Ten s and d bosons between the U(5) and SU(3) limits: the lowest L = 2 level

In the interacting boson model of a nucleus, ten bosons occupy one s and five d states. With n_d the number of d bosons, d̃_m = (−1)^m d_(−m) and T_k = [d† × d̃] coupled to rank k,
H = 80 n_d − Q·Q + n_d², Q = d†s + s†d̃ − (√7/2) T₂,
in units of the quadrupole strength. Bound E, the lowest energy with angular momentum L = 2.

After allowing for any numerical error, bounds are rounded outwards (lower ones down, upper ones up), and gaps come from the printed numbers. In the pair matrices, diagonal elements are rounded down, and the others away from zero.

Q is a generator of SU(3), and Q·Q = C/2 − 3L(L + 1)/8, with the Casimir C = λ² + μ² + λμ + 3λ + 3μ. So at L = 2, H = f − 0.5 C, with f = 80 n_d + n_d² + 2.25, and E is at least the sum of the parts' minima. This L allows the d-boson seniorities τ = 1, 2, 4, 5, 7, … with n_d = τ, τ + 2, …, and f is least at n_d = 1, τ = 1. With C ≤ 20·23 (at λ = 20, μ = 0), E ≥ 83.25 − 230 ≥ −146.75.

H is also a sum over 45 pairs, once one-body terms are shared among 9 partners. On the pair states (s², d²) of spin 0, (sd, d²) of spin 2 and d² of spin 4, the pair Hamiltonian, rounded so that its lowest eigenvalues can only fall, is [−1.1112, −4.4722; −4.4722, 15.8888], [6.1388, 3.7417; 3.7417, 20.1388] and 18.3888, with lowest eigenvalues ≥ −2.216, 5.2015 and 18.3888. So E ≥ 45·(−2.216) ≥ −99.72. Fixing ⟨L·L⟩ = 6 gives −59.46. That optimum is no state, since its unrounded moments give ⟨T₃·T₃⟩ ≈ −0.68.

Squares of one-body operators can't be negative, so they can be subtracted from H first, as can any multiple of L·L − 6, which vanishes in this sector. The best choice, rounded, is O₁†·O₁ + 1.979 (L·L − 6), with O₁ = −0.31 d†s + 2.25 s†d̃ + 0.21 (√7/2) T₂. The pair matrices become [−0.9541, −1.3529; −1.3529, 35.9655], [−0.6997, 2.9795; 2.9795, 28.529] and −1.0042, with lowest eigenvalues ≥ −1.0037, −1.0004 and −1.0042. So E ≥ 45·(−1.0042) ≥ −45.19. Unrounded, the bound is −45.16. Reoptimized, it falls to −55.44 without the squares of rank 2, while any other one kind can be left out to these digits.

The lowest L = 2 states of the three symmetry limits, and diagonalization (189 states), give upper bounds. The relaxations' moments are uncertified.
source | bound on E | ⟨n_d⟩ | ⟨n_d²⟩ | ⟨Q·Q⟩
U(5) vibrator | ≤ 15.26 | 1.00 | 1.00 | 65.75
O(6) γ-soft rotor | ≤ 206.87 | 4.27 | 20.96 | 155.91
SU(3) rotor | ≤ 324.69 | 6.37 | 42.96 | 227.75
diagonalization | ≤ 5.46 | 1.15 | 1.60 | 88.35
with squares (40 ms) | ≥ −45.16 | 0.24 | 1.68 | 66.17
pairs and L·L (30 ms) | ≥ −59.46 | 0.40 | 3.96 | 95.06
So −45.16 ≤ E ≤ 5.46, with the lower bound from the unrounded squares, which aren't printed. Relative to the quadrupole energy 88.35, the gaps are 172% for the separate Casimirs, 73% for pairs with ⟨L·L⟩ fixed and 57% with squares. Those last two fix only the mean of L·L, and mixing 1/70 of the true L = 20 level into the L = 0 one meets that at the energy (1/70)·827.50 + (69/70)·(−56.89) ≈ −44.26, which no positivity condition could exclude.

Two lower bounds and the upper bound, for even L up to 8:
L | Casimirs | with squares | E ≤
0 | −230.00 | −56.96 | −56.89
2 | −146.75 | −45.16 | 5.46
4 | −58.50 | −17.37 | 72.68
6 | 34.75 | 26.41 | 145.60
8 | 133.00 | 87.23 | 224.54
E(2) − E(0) lies between 11.73 and 62.42, and the ratio [E(4) − E(0)]/[E(2) − E(0)] between 0.63 and 11.05.